Counting the levels of NeLi¹²⁺ under −2.88 at R = 2.5

An electron in ℝ³ has H = −½Δ − 10/r_A − 3/r_B in atomic units, with A and B fixed 2.5 apart. How many states, not counting spin, lie below E = −2.88?

Intervals for energies are rounded outwards (lower ends down, upper ends up). The percentage comes from the printed numbers.

The united atom, of charge 13, has n < 65/12 there, or 1 + 4 + 9 + 16 + 25 = 55 states. The classical phase space holds 46.3. None of this is a proof.

With ξ = (r_A+r_B)/2.5, η = (r_B−r_A)/2.5 and axial angular momentum ±m, 2r_Ar_B(H + 2.88) splits into
X = −∂(ξ²−1)∂ + m²/(ξ²−1) + 9(ξ²−1) − 32.5ξ and Y = −∂(1−η²)∂ + m²/(1−η²) + 9(1−η²) − 17.5η.
Its positive prefactor keeps the number of negative directions, so each pair of eigenvalues with αᵢ + βⱼ < 0 is one level under −2.88, whose united-atom name has l = j+m and n = i+l+1. On Laguerre and Legendre series X and Y are diagonal plus squares. Dropping all squares gives αᵢ ≥ 6(2i+m+1) − m²/4 − 8125/144 and βⱼ ≥ l(l+1) − 17.5. Keeping the squares among the first N and L coefficients raises these floors, and setting the other coefficients to zero gives ceilings. That brackets the number of levels at each m:
N | L | m=0 | m=1 | m=2 | m=3 | m=4 | m≥5 | states | time
0 | 0 | 0–35 | 0–26 | 0–19 | 0–10 | 0–6 | 0–3 | 0–163 | 2 ms
2 | 3 | 6–30 | 5–20 | 3–12 | 2–6 | 1 | 0 | 28–108 | 20 ms
3 | 5 | 11–25 | 8–13 | 5 | 2 | 1 | 0 | 43–67 | 30 ms
4 | 7 | 14–17 | 8 | 5 | 2 | 1 | 0 | 46–49 | 40 ms
5 | 9 | 14–15 | 8 | 5 | 2 | 1 | 0 | 46–47 | 40 ms
6 | 12 | 14 | 8 | 5 | 2 | 1 | 0 | 46 | 50 ms

Here are the eigenvalues, each certified to a unit in its last place, and the last β with which each α has a negative sum. All of them grow with m, so the first empty m ends the list.
m = 0: α = −34.3, −26.8, −15.8, −1.5, 15.4, …; β = −9.8, 4.2, 14.4, 19.7, 26.3, 35.7, …. −34.3 pairs up to 26.3 (1sσ to 5gσ); −26.8 pairs up to 26.3 (2sσ to 6gσ); −15.8 pairs up to 14.4 (3sσ to 5dσ); −1.5 pairs up to −9.8 (4sσ).
m = 1: α = −32.9, −22.6, −9.6, 6.2, …; β = −2.0, 10.5, 19.2, 26.4, 35.8, …. −32.9 pairs up to 26.4 (2pπ to 5gπ); −22.6 pairs up to 19.2 (3pπ to 5fπ); −9.6 pairs up to −2.0 (4pπ).
m = 2: α = −30.8, −18.3, −3.5, …; β = 6.3, 17.5, 26.4, 36.0, …. −30.8 pairs up to 26.4 (3dδ to 5gδ); −18.3 pairs up to 17.5 (4dδ, 5fδ).
m = 3: α = −28.1, −13.9, …; β = 15.1, 25.9, 36.1, …. −28.1 pairs up to 25.9 (4fφ, 5gφ).
m = 4: α = −25.2, −9.4, …; β = 24.9, 36.2, …. −25.2 pairs up to 24.9 (5gγ).
m = 5: α = −22.1, …; β = 36.0, …. No sum is negative.
That makes exactly 14 + 2×(8 + 5 + 2 + 1) = 46 states.

Compared with the united atom, 6gσ has sunk below −2.88 while 5sσ, 5pσ, 5pπ, 5dπ, 5dδ and 5fφ have risen above −2.88. The last level in is 5gγ, in [−2.901, −2.900], and the first out is 5dπ, in [−2.813, −2.812]. Phase space was 0.65% too high.

At R = 1.25, X's last terms become 2.25(ξ²−1) − 16.25ξ, and Y's 2.25(1−η²) − 8.75η.
m = 0: α = −26.5, −18.7, −12.7, −4.7, 5.6, …; β = −4.3, 3.7, 8.8, 13.9, 21.6, 31.4, …. −26.5 pairs up to 21.6 (1sσ to 5gσ); −18.7 pairs up to 13.9 (2sσ to 5fσ); −12.7 pairs up to 8.8 (3sσ to 5dσ); −4.7 pairs up to 3.7 (4sσ, 5pσ).
m = 1: α = −26.31, −17.82, −9.82, −0.33, …; β = 0.54, 7.63, 13.83, 21.59, 31.45, …. −26.31 pairs up to 21.59 (2pπ to 5gπ); −17.82 pairs up to 13.83 (3pπ to 5fπ); −9.82 pairs up to 7.63 (4pπ, 5dπ).
m = 2: α = −25.9, −16.5, −7.0, 3.8, …; β = 6.1, 13.5, 21.6, 31.5, …. −25.9 pairs up to 21.6 (3dδ to 5gδ); −16.5 pairs up to 13.5 (4dδ, 5fδ); −7.0 pairs up to 6.1 (5dδ).
m = 3: α = −25.2, −14.9, −4.2, …; β = 12.9, 21.5, 31.5, …. −25.2 pairs up to 21.5 (4fφ, 5gφ); −14.9 pairs up to 12.9 (5fφ).
m = 4: α = −24.3, −13.1, …; β = 21.3, 31.5, …. −24.3 pairs up to 21.3 (5gγ).
m = 5: α = −23.3, …; β = 31.6, …. No sum is negative.
That makes exactly 14 + 2×(9 + 6 + 3 + 1) = 52 states. From R = 2.5, the list gains 5fφ, 5dδ, 5dπ and 5pσ but loses 6gσ.

At R = 5, X's last terms become 36(ξ²−1) − 65ξ, and Y's 36(1−η²) − 35η.
m = 0: α = −58.557, −41.260, −18.982, 7.035, 36.215, …; β = −21.225, 4.738, 26.733, 41.244, 43.878, 53.310, 63.771, …. −58.557 pairs up to 53.310 (1sσ to 6hσ); −41.260 pairs up to 41.244 (2sσ to 5fσ); −18.982 pairs up to 4.738 (3sσ, 4pσ); 7.035 pairs up to −21.225 (4sσ).
m = 1: α = −51.4, −31.2, −6.9, 20.8, …; β = −7.3, 16.8, 36.4, 47.0, 53.3, …. −51.4 pairs up to 47.0 (2pπ to 5gπ); −31.2 pairs up to 16.8 (3pπ, 4dπ); −6.9 pairs up to −7.3 (4pπ).
m = 2: α = −43.7, −21.1, 5.1, …; β = 6.8, 29.0, 45.9, …. −43.7 pairs up to 29.0 (3dδ, 4fδ); −21.1 pairs up to 6.8 (4dδ).
m = 3: α = −35.7, −11.0, …; β = 21.1, 41.4, …. −35.7 pairs up to 21.1 (4fφ).
m = 4: α = −27.4, …; β = 35.7, …. No sum is negative.
That makes exactly 13 + 2×(7 + 3 + 1) = 35 states. From R = 2.5, the list gains 6hσ but loses 5gγ, 5gφ, 5gδ, 5fδ, 5fπ, 5dσ and 6gσ.